Ising model on the triangular lattice, with J₁, J₂, J₃, J₄, J₆ and h

The infinite triangular lattice consists of the integer points (x, y), with metric R² = x² + xy + y². Each site has a spin σ = ±1, and H = Σ J σᵢσⱼ − Σ h σᵢ, counting each pair once, with couplings labelled by symmetry class.

class | R² | example | pairs per site
1 | 1 | (0,0) to (1,0) | 3
2 | 3 | (0,0) to (1,1) | 3
3 | 4 | (0,0) to (2,0) | 3
4 | 7 | (0,0) to (2,1) | 6
6 | 12 | (0,0) to (2,2) | 3

Bound the ground-state energy per site, E₀, for (J₁, J₂, J₃, J₄, J₆, h) = (3, −1, 1, −1, 1, 15), (−5, 1, 2, 1, 1, 4), (6, 3, 2, 1, 2, 55) and (6, 6, 2, −7, 4, 43).

With spatial averages M = ⟨σ⟩ and C = ⟨σᵢσⱼ⟩, the energy per site is E = 3J₁C₁ + 3J₂C₂ + 3J₃C₃ + 6J₄C₄ + 3J₆C₆ − hM. An inequality that holds in every state of a small cluster can be averaged over all the cluster's symmetry images. That makes it a linear constraint on these moments in any configuration, periodic or not. Below, a, b, c, … are the values on a cluster's sites, in order, and brackets give the classes of their pairs. Each step adds a constraint that the last optimum violates, and minimizes E again. The steps were picked from a wider search, with the final certificate known.

For (3, −1, 1, −1, 1, 15), E = −15M + 9C₁ − 3C₂ + 3C₃ − 6C₄ + 3C₆. Term by term, E ≥ −39 at the moments (M, C₁, C₂, C₃, C₄, C₆) = (1, −1, 1, −1, 1, −1).
On the pair a (0,0), b (1,0) [in class 1], L₁ = ⟨(1−a)(1−b)⟩ = 1 − 2M + C₁ ≥ 0. It was −2 at the last optimum; now linear programming gives E ≥ −24 at (0, −1, 1, −1, 1, −1).
On the straight row a (0,0), b (1,1), c (2,2) [ab, bc in class 2; ac in 6], ⟨(a−b+c)²⟩ = 3 − 4C₂ + 2C₆ ≥ 1, as the sum is odd, so L₂ = 1 − 2C₂ + C₆ ≥ 0. It was −2; now E ≥ −21 at (0, −1, 0, −1, 1, −1).
On (0,0), (2,1), (1,2) [bc in 1; ab, ac in 4], (b+c−a)² ≥ 1 gives L₃ = 1 + C₁ − 2C₄ ≥ 0. It was −2; now E ≥ −18 at (1, 1, 0, −1, 1, −1).
On (0,0), (2,2) [in class 6], L₄ = ⟨(1−a)(1−b)⟩ = 1 − 2M + C₆ ≥ 0. It was −2; now E ≥ −15 at (1, 1, 1, −1, 1, 1).
On (0,0), (2,0) [in class 3], L₅ = ⟨(1−a)(1−b)⟩ = 1 − 2M + C₃ ≥ 0. It was −2, but (0, −1, 0, −1, 0, −1) still reaches −15.
On (0,0), (1,0), (0,1) [all pairs in class 1], (a+b+c)² ≥ 1 gives L₆ = 1 + 3C₁ ≥ 0. It was −2; now E ≥ −13 at (1/3, −1/3, 1/3, −1/3, 1/3, −1/3).
On a (−1,−1), b (0,0), c (1,0), d (0,1) [bc, bd, cd in 1; ab in 2; ac, ad in 4], ⟨(b+c+d−a−1)²⟩ = 5 − 4M + 6C₁ − 2C₂ − 4C₄ ≥ 1, so L₇ = 2 − 2M + 3C₁ − C₂ − 2C₄ ≥ 0. It was −2/3; now E ≥ −35/3 at (1/9, −1/3, 1/9, −7/9, 1/3, −7/9).
On (2,−2), (−2,0), (0,2) [all pairs in class 6], (a+b+c)² ≥ 1 gives L₈ = 1 + 3C₆ ≥ 0. It was −4/3; now E ≥ −11 at (1/3, −1/3, 1/3, −1/3, 0, −1/3).
On the rhombus a (0,0), b (2,0), c (0,2), d (2,2) [ab, ac, bc, bd, cd in 3; ad in 6], ⟨(a+b+c+d−1)²⟩ = 5 − 8M + 10C₃ + 2C₆ ≥ 1, so L₉ = 2 − 4M + 5C₃ + C₆ ≥ 0. It was −4/3; now E ≥ −21/2 at (1/2, 0, 1/2, 0, 1/4, 0).
The certificate is E + 21/2 = (21/8)L₄ + (9/8)L₅ + 3L₇ + (3/8)L₉, in which no term is negative. From above, a search of periodic cells suggests σ = −1 only at (0,0), (3,1), (1,2), (2,3), with periods (4,0), (0,4) (16-site 4×4 cell). Per cell 22 of 48, 14 of 48, 24 of 48, 28 of 96 and 24 of 48 pairs are antiparallel, and the moments are (1/2, 1/12, 5/12, 0, 5/12, 0), so E₀ = −21/2.
Relative to the ordering energy (a uniformly random configuration’s energy minus this one’s), 21/2, the gap went 271%, 129%, 100%, 71%, 43%, 43%, 24%, 11%, 4.8%, 0, and dropping one constraint reopens it to 14% (L₄), 8.6% (L₅), 16% (L₇) or 4.8% (L₉). The simpler choice of σ = −1 only where 2x − y ≡ 0, 5 mod 12 (12-site cell) has moments (2/3, 1/3, 4/9, 1/3, 11/18, 1/3), so the certificate's nonzero term is L₉ = 4/3, and it lies (3/8)·(4/3) = 1/2 above the lower bound.

For (−5, 1, 2, 1, 1, 4), E = −4M − 15C₁ + 3C₂ + 6C₃ + 6C₄ + 3C₆. With L₁ to L₉, E ≥ −83/3 at (−5/6, 1, −1, −1, −1, −1/3).
On (0,0), (1,0), (2,0) [ab, bc in 1; ac in 3], (a−b+c)² ≥ 1 gives L₁₀ = 1 − 2C₁ + C₃ ≥ 0. It was −2; now E ≥ −61/3 at (1/3, 1, −1, 1, −1, −1/3).
On (3,0), (0,1), (1,3) [all pairs in class 4], (a+b+c)² ≥ 1 gives L₁₁ = 1 + 3C₄ ≥ 0. It was −2; now E ≥ −49/3 at (1/3, 1, −1, 1, −1/3, −1/3).
On (0,0), (1,0), (1,1) [ab, bc in 1; ac in 2], (a−b+c)² ≥ 1 gives L₁₂ = 1 − 2C₁ + C₂ ≥ 0. It was −2; now E ≥ −179/15 at (1/3, 7/15, −1/15, −1/15, −1/3, −1/3).
On a (2,−1), b (0,0), c (−2,1), d (0,2) [ab, bc in 2; bd in 3; ad, cd in 4; ac in 6], ⟨(a+b+c+d−1)²⟩ = 5 − 8M + 4C₂ + 2C₃ + 4C₄ + 2C₆ ≥ 1, so L₁₃ = 2 − 4M + 2C₂ + C₃ + 2C₄ + C₆ ≥ 0. It was −8/15; now E ≥ −35/3 at (1/3, 5/9, 1/9, 1/9, −1/3, −1/3).
On a (1,−1), b (−2,0), c (0,0), d (0,1) [ac, cd in 1; ad in 2; bc in 3; ab, bd in 4], ⟨(a+b−c+d−1)²⟩ = 5 − 4M − 4C₁ + 2C₂ − 2C₃ + 4C₄ ≥ 1, so L₁₄ = 2 − 2M − 2C₁ + C₂ − C₃ + 2C₄ ≥ 0. It was −4/9; now E ≥ −57/5 at (1/5, 7/15, −1/15, −1/15, −1/3, −1/3).
The certificate is E + 57/5 = (23/30)L₈ + (59/10)L₁₀ + (17/15)L₁₁ + L₁₂ + (7/10)L₁₃ + (3/5)L₁₄. Take σ = −1 only where y ≡ 0, 1 mod 5 (5-site cell). Per cell 4 of 15, 8 of 15, 8 of 15, 20 of 30 and 10 of 15 pairs are antiparallel, which matches the optimum, so E₀ = −57/5.
Relative to the ordering energy, 57/5, the gap went 143%, 78%, 43%, 4.7%, 2.3%, 0, and dropping one constraint reopens it to 11% (L₈), 32% (L₁₀), 20% (L₁₁), 8.2% (L₁₂), 2.3% (L₁₃) or 2.3% (L₁₄). For general couplings the multipliers are (30J₆ − 3J₁ − 6J₂ − 6J₃ − h)/30 on L₈, (12J₃ + 2h − 9J₁ − 18J₂)/10 on L₁₀, (3J₁ + 6J₂ + 6J₃ + 30J₄ − 4h)/15 on L₁₁, (6J₂ − h)/2 on L₁₂, (3J₁ + 6J₂ + 6J₃ + h)/10 on L₁₃ and (3h − 6J₁ − 12J₂ − 12J₃)/10 on L₁₄. Varying h alone, the proof holds for 2 ≤ h ≤ 6. Below 2 the structure is beaten by σ = −1 only where y ≡ 0, 1 mod 4 (4-site cell), with moments (0, 1/3, −1/3, −1/3, −1/3, −1/3).

For (6, 3, 2, 1, 2, 55), E = −55M + 18C₁ + 9C₂ + 6C₃ + 6C₄ + 6C₆. With L₁ to L₁₄, E ≥ −29 at (1/2, 0, −1/2, 0, 1/2, 0).
On (0,0), (1,1) [in class 2], L₁₅ = ⟨(1−a)(1−b)⟩ = 1 − 2M + C₂ ≥ 0. It was −1/2; now E ≥ −428/15 at (1/3, −1/3, −1/3, −1/15, 1/5, −1/3).
On a (2,−2), b (1,−1), c (−2,0), d (−1,0), e (0,1), f (0,2) [ab, cd, ef in 1; bd, be, de in 2; ad, ae, bc, bf, ce, df in 4; ac, af, cf in 6], ⟨(a+b+c+d+e+f−3)²⟩ = 15 − 36M + 6C₁ + 6C₂ + 12C₄ + 6C₆ ≥ 1, so L₁₆ = 7 − 18M + 3C₁ + 3C₂ + 6C₄ + 3C₆ ≥ 0. It was −4/5; now E ≥ −416/15 at (1/3, −1/3, −1/3, −1/15, 1/3, −1/3).
On a (0,0), b (1,0), c (2,0), d (0,1), e (1,1), f (2,1), g (0,2), k (1,2), l (2,2), add these lines, whose means follow the arrows:
  −4(a + b + c + d + e + f + g + k + l) → −36M
  ab + ad + bc + bd + be + ce + cf + de + dg + ef + eg + ek + fk + fl + gk + kl → 16C₁
  ae + bf + bg + cd + ck + dk + el + fg → 8C₂
  ac + ag + bk + cg + cl + df + gl → 7C₃
  af + ak + bl + dl → 4C₄
  al → C₆
Over 2⁹ states the least sum is −12, so L₁₇ = 12 − 36M + 16C₁ + 8C₂ + 7C₃ + 4C₄ + C₆ ≥ 0. It was −112/15; now E ≥ −65/3 at (2/3, 1/3, 1/3, 1/3, 1/3, 1/3).
On the sites of L₁₇, add:
  −5(a + b + c + d + f + g + k + l) − 10e → −50M
  2(be + ce + de + ef + eg + ek) + ab + ad + bc + bd + cf + dg + fk + fl + gk + kl → 22C₁
  2(ae + el) + bf + bg + cd + ck + dk + fg → 10C₂
  ac + ag + bk + cg + cl + df + gl → 7C₃
  af + ak + bl + dl → 4C₄
  al → C₆
Over 2⁹ states the least sum is −18, so L₁₈ = 18 − 50M + 22C₁ + 10C₂ + 7C₃ + 4C₄ + C₆ ≥ 0. It was −2/3; now E ≥ −700/33 at (19/33, 5/33, 19/33, 5/33, 4/33, 5/33).
On the sites of L₁₇, add:
  −6(b + c + d + e + f + g + k) − 11(a + l) → −64M
  2(ab + ad + fl + kl) + bc + bd + be + ce + cf + de + dg + ef + eg + ek + fk + gk → 20C₁
  2(ae + el) + bf + bg + cd + ck + dk + fg → 10C₂
  2(ac + ag + cl + gl) + bk + cg + df → 11C₃
  2(af + ak + bl + dl) → 8C₄
  3al → 3C₆
Over 2⁹ states the least sum is −24, so L₁₉ = 24 − 64M + 20C₁ + 10C₂ + 11C₃ + 8C₄ + 3C₆ ≥ 0. It was −32/33; now E ≥ −190/9 at (5/9, 7/27, 1/9, 7/27, 7/27, 1/9).
The certificate is E + 190/9 = (239/63)L₄ + (1/63)L₁₅ + (25/63)L₁₆ + (1/14)L₁₇ + (11/18)L₁₈ + (1/9)L₁₉. Take σ = −1 only at (0,0), (0,2), with periods (3,0), (0,3) (9-site 3×3 cell). Per cell 10 of 27, 12 of 27, 10 of 27, 20 of 54 and 12 of 27 pairs are antiparallel, which matches the optimum, so E₀ = −190/9.
Relative to the ordering energy, 190/9, the gap went 37%, 35%, 31%, 2.6%, 0.48%, 0, and dropping one constraint reopens it to 11% (L₄), 0.025% (L₁₅), 5.4% (L₁₆), 0.35% (L₁₇), 2.3% (L₁₈) or 0.48% (L₁₉). The simpler choice of σ = −1 only where y ≡ 0 mod 3 (3-site cell) has moments (1/3, 1/9, −1/3, 1/9, 1/9, −1/3), so the certificate's nonzero terms are L₁₈ = 4/3 and L₁₉ = 8/3, and it lies (11/18)·(4/3) + (1/9)·(8/3) = 10/9 above the lower bound.

For (6, 6, 2, −7, 4, 43), E = −43M + 18C₁ + 18C₂ + 6C₃ − 42C₄ + 12C₆. With L₁ to L₁₉, E ≥ −701/15 at (1/3, 1/3, −1/3, −1/15, 2/3, −1/3).
On (1,−2), (3,0), (0,1) [ac, bc in 4; ab in 6], (a+b−c)² ≥ 1 gives L₂₀ = 1 − 2C₄ + C₆ ≥ 0. It was −2/3; now E ≥ −471/11 at (0, −2/11, −1, −4/11, 9/22, −2/11).
On a (2,−1), b (−1,0), c (0,0), d (1,1), e (1,2) [bc, de in 1; ac, ad, cd in 2; ab, ae, bd, ce in 4; be in 6], ⟨(a−b+c+d−e)²⟩ = 5 − 4C₁ + 6C₂ − 8C₄ + 2C₆ ≥ 1, so L₂₁ = 2 − 2C₁ + 3C₂ − 4C₄ + C₆ ≥ 0. It was −27/11; now E ≥ −665/17 at (11/17, 5/17, 5/17, 5/17, 11/17, 5/17).
On a (0,0), b (1,0), c (2,0), d (0,1), e (1,1), f (0,2) [ab, ad, bc, bd, be, ce, de, df, ef in 1; ae, bf, cd in 2; ac, af, cf in 3], ⟨(a+b+c+d+e+f−3)²⟩ = 15 − 36M + 18C₁ + 6C₂ + 6C₃ ≥ 1, so L₂₂ = 7 − 18M + 9C₁ + 3C₂ + 3C₃ ≥ 0. It was −4/17; now E ≥ −116/3 at (2/3, 1/3, 1/3, 1/3, 2/3, 1/3).
On a (1,−1), b (2,−1), c (0,0), d (1,0), e (2,0), f (0,1), g (1,1), k (2,1), l (0,2), m (1,2), add:
  −4(a + b + c + k + l + m) − 8(d + e + f + g) → −56M
  2(ab + ac + de + df + dg + eg + fg + km + lm) + be + cf + ek + fl → 22C₁
  2(bc + bg + cg + dk + dl + ef + kl) + ae + af + em + fm → 18C₂
  2(ag + dm) + bf + ce + el + fk → 8C₃
  −2(ak + al + bl + bm + ck + cm) → −12C₄
Over 2¹⁰ states the least sum is −28, so L₂₃ = 14 − 28M + 11C₁ + 9C₂ + 4C₃ − 6C₄ ≥ 0. It was −2/3; now E ≥ −723/19 at (9/19, −1/19, −1/19, 15/19, 9/19, −1/19).
On a (1,0), b (3,0), c (0,1), d (0,2), e (2,2) [ac, cd in 1; ad, be in 2; ab, de in 3; ae, bc, bd, ce in 4], ⟨(a−b+c+d−e)²⟩ = 5 + 4C₁ + 4C₂ − 4C₃ − 8C₄ ≥ 1, so L₂₄ = 1 + C₁ + C₂ − C₃ − 2C₄ ≥ 0. It was −16/19; now E ≥ −265/7 at (3/7, 1/21, 1/21, 1/21, 11/21, 1/21).
The certificate is E + 265/7 = (137/42)L₃ + (431/42)L₂₀ + (73/42)L₂₁ + (1/2)L₂₂ + (17/14)L₂₃ + (5/14)L₂₄. Take σ = −1 only where 2x − y ≡ 0, 2 mod 7 (7-site √7×√7 cell). Per cell 10 of 21, 10 of 21, 10 of 21, 10 of 42 and 10 of 21 pairs are antiparallel, which matches the optimum, so E₀ = −265/7.
Relative to the ordering energy, 265/7, the gap went 23%, 13%, 3.3%, 2.1%, 0.52%, 0, and dropping one constraint reopens it to 1.6% (L₃), 4.1% (L₂₀), 4.5% (L₂₁), 0.054% (L₂₂), 2.1% (L₂₃) or 0.52% (L₂₄). The simpler choice of σ = +1 everywhere has moments (1, 1, 1, 1, 1, 1), so the certificate's nonzero terms are L₂₂ = 4 and L₂₃ = 4, and it lies (1/2)·4 + (17/14)·4 = 48/7 above the lower bound.

The searches whose results were kept took 2 s.